Local-energy lower bounds in the M = 0⁺ sector of a two-dimensional trion X⁻ with masses 1.25 : 1 : 3

Particles 1 and 2 are electrons from different bands, with masses 1.25 and 1, and 3 is a hole of mass 3. They move in a continuous plane with parabolic bands and 1/r potentials. With ħ = e²/ε = 1,
H = p₁²/2.5 + p₂²/2 + p₃²/6 − 1/r₁ − 1/r₂ + 1/r₁₂,
where r₁ and r₂ are measured from particle 3 and p₃ = −p₁ − p₂.
The M = 0⁺ sector has angular momentum 0 and even parity under reflection. Its continuum starts at E∞ = −30/17, the 1s energy of the exciton (1, 3), whose reduced mass is about 0.8824. Bound the bottom E₁ of its spectrum from below without knowing any higher level, with gaps relative to |E∞|.

Bounds and the final range are rounded outwards (lower ends down, upper ends up). Gaps come from the printed numbers.

Barta's inequality. Take φ = exp(−S), which needn't be normalizable. Writing ψ = φf gives ⟨H⟩ = ∫ |φ|² Σᵢ|∇ᵢf|²/(2mᵢ) + ⟨Hφ/φ⟩, so E₁ is at least the infimum of the local energy Hφ/φ = V + Σᵢ(ΔᵢS − |∇ᵢS|²)/(2mᵢ). The poles of the potential V cancel if S's slope in each distance is exactly that pair's reduced mass times its attraction, divided by ½ (in a plane), here (15/17) × 1/0.5, 0.75 × 1/0.5 and −(5/9) × 1/0.5. That gives S₀ = (30/17)r₁ + 1.5r₂ − (10/9)r₁₂ and, with θᵢ the angle at particle i,
Hφ/φ = −1339/306 + (80/51) cos θ₁ + (5/3) cos θ₂ − (15/17) cos θ₃.
This is least on a straight line, since a stationary triangle would need all three cosines' coefficients to share a strict sign. With particle 1, 2 or 3 in the middle it is −1579/306, −1639/306 or −79/306, so E₁ ≥ −1639/306. Dropping the repulsion and p₃² gives −4.5, which is better. From above, 126 Hylleraas terms give E₁ ≤ −1.8460.

Cubic corrections. Take S = S₀ + P/(ℓ² + r₁² + r₂²) with ℓ = 1, where the cubic P leaves those slopes unchanged wherever two particles meet. Hφ/φ is concave in P, so the best P solves a convex problem. Its terms were dropped one at a time, always the one least missed on a sample of triangles. The table admits them in the reverse order, and gives the best bound so far:
term added | E₁ ≥ | gap/|E∞|
r₁₂² | −1639/306 | 2.0
r₁(r₂² − r₁₂²) | −5.17 | 1.9
r₂(r₁² − r₁₂²) | −4.11 | 1.3
r₁³ | −4.1 | 1.3
r₂³ | −3.48 | 0.93
r₁₂³ | −3.44 | 0.90
[r₁r₂(r₁ + r₂ − r₁₂) + r₁₂(r₁² + r₂²)/2] | −3.13 | 0.73
r₁² | −3.13 | 0.73
r₂² | −3.05 | 0.68
r₁₂(r₁² − r₂²) | −3.05 | 0.68
With all the terms, ℓ = 0.2 gives −3.81, ℓ = 0.5 gives −3.37 and ℓ = 4 gives −3.68.

Certificates. Clearing denominators turns Hφ/φ − E into a polynomial of degree 11, and its Bernstein coefficients are checked to be nonnegative on boxes of size and shape that cover all triangles, however large. With P's coefficients rounded, which can cost a little,
P = 0.79r₁₂² − 0.53r₁(r₂² − r₁₂²) − 0.45r₂(r₁² − r₁₂²) proves E₁ ≥ −4.12;
P = 0.69r₁₂² − 0.48r₁³ − 0.48r₂³ − 0.32r₁(r₂² − r₁₂²) − 0.32r₂(r₁² − r₁₂²) proves E₁ ≥ −3.49;
P = 0.45r₁² + 0.4r₂² + 0.64r₁₂² − 1.1r₁³ − 1.1r₂³ − 0.49r₁₂³ − 0.8r₁(r₂² − r₁₂²) − 0.8r₂(r₁² − r₁₂²) + 0.88[r₁r₂(r₁ + r₂ − r₁₂) + r₁₂(r₁² + r₂²)/2] proves E₁ ≥ −3.09. On a few triangles, the local energy of S₀ compares as follows with that for the last P, whose three parts use the unrounded slopes:
r₁, r₂, r₁₂ | Hφ/φ for S₀ | S's three slopes | V | terms linear in S | quadratic term | Hφ/φ
0.3, 0.6, 0.3 | −5.2 | 1.77, 1.11, −0.612 | −1.6667 | 2.8241 | −3.7679 | −2.6105
0.3, 0.6, 0.6 | −2.7 | 1.78, 1.15, −0.323 | −3.33 | 3.55 | −2.50 | −2.28
0.3, 0.6, 0.9 | −0.3 | 1.87, 1.24, −0.217 | −3.89 | 3.93 | −1.68 | −1.64
0.3, 1.5, 1.2 | −5.2 | 1.79, 0.338, −0.0606 | −3.17 | 3.32 | −2.16 | −2.01
0.3, 1.5, 1.8 | −0.3 | 1.92, 0.391, −0.105 | −3.4 | 3.5 | −1.7 | −1.6
0.6, 0.3, 0.3 | −5.4 | 1.41, 1.48, −0.612 | −1.7 | 2.9 | −3.8 | −2.6
0.6, 0.9, 1.2 | −1.6 | 1.57, 0.809, −0.0333 | −1.9444 | 0.7597 | −1.6825 | −2.8672
1.5, 0.6, 1.2 | −4.0 | 0.648, 1.42, −0.0564 | −1.5 | 1.5 | −1.8 | −1.8

What holds the cubic bound down at ℓ = 1. The dual optimum (uncertified) is a distribution over the triangles where Hφ/φ is least. Each row merges nearby triangles and shows the heaviest:
weight | r₁, r₂, r₁₂
43% | 0.70, 0.77, 1.30
27% | infinitely large, as 1.00 : 1.00 : ≈ 0 (flat)
11% | 0.340, 0.340, ≈ 0 (flat)
9% | ≈ 0, 0.685, 0.685 (flat)
8% | 0.736, ≈ 0, 0.736 (flat)
2% | infinitely large, as 1.00 : ≈ 0 : 1.00 (flat)
< 1% | all others

Higher degrees. Take S = S₀ + P/(ℓ² + r₁² + r₂²)ⁿ, with P of degree 2n + 1 and ℓ from a coarse scan:
n | coefficients | ℓ | E₁ ≥ | gap/|E∞| | seconds
1 | 10 | 1 | −3.05 | 0.68 | 1
2 | 40 | 1 | −2.068 | 0.13 | 4
3 | 98 | 0.7 | −1.9047 | 0.033 | 30
So −1.9047 ≤ E₁ ≤ −1.8460. The binding energy lies between 0.0812 and 0.1400.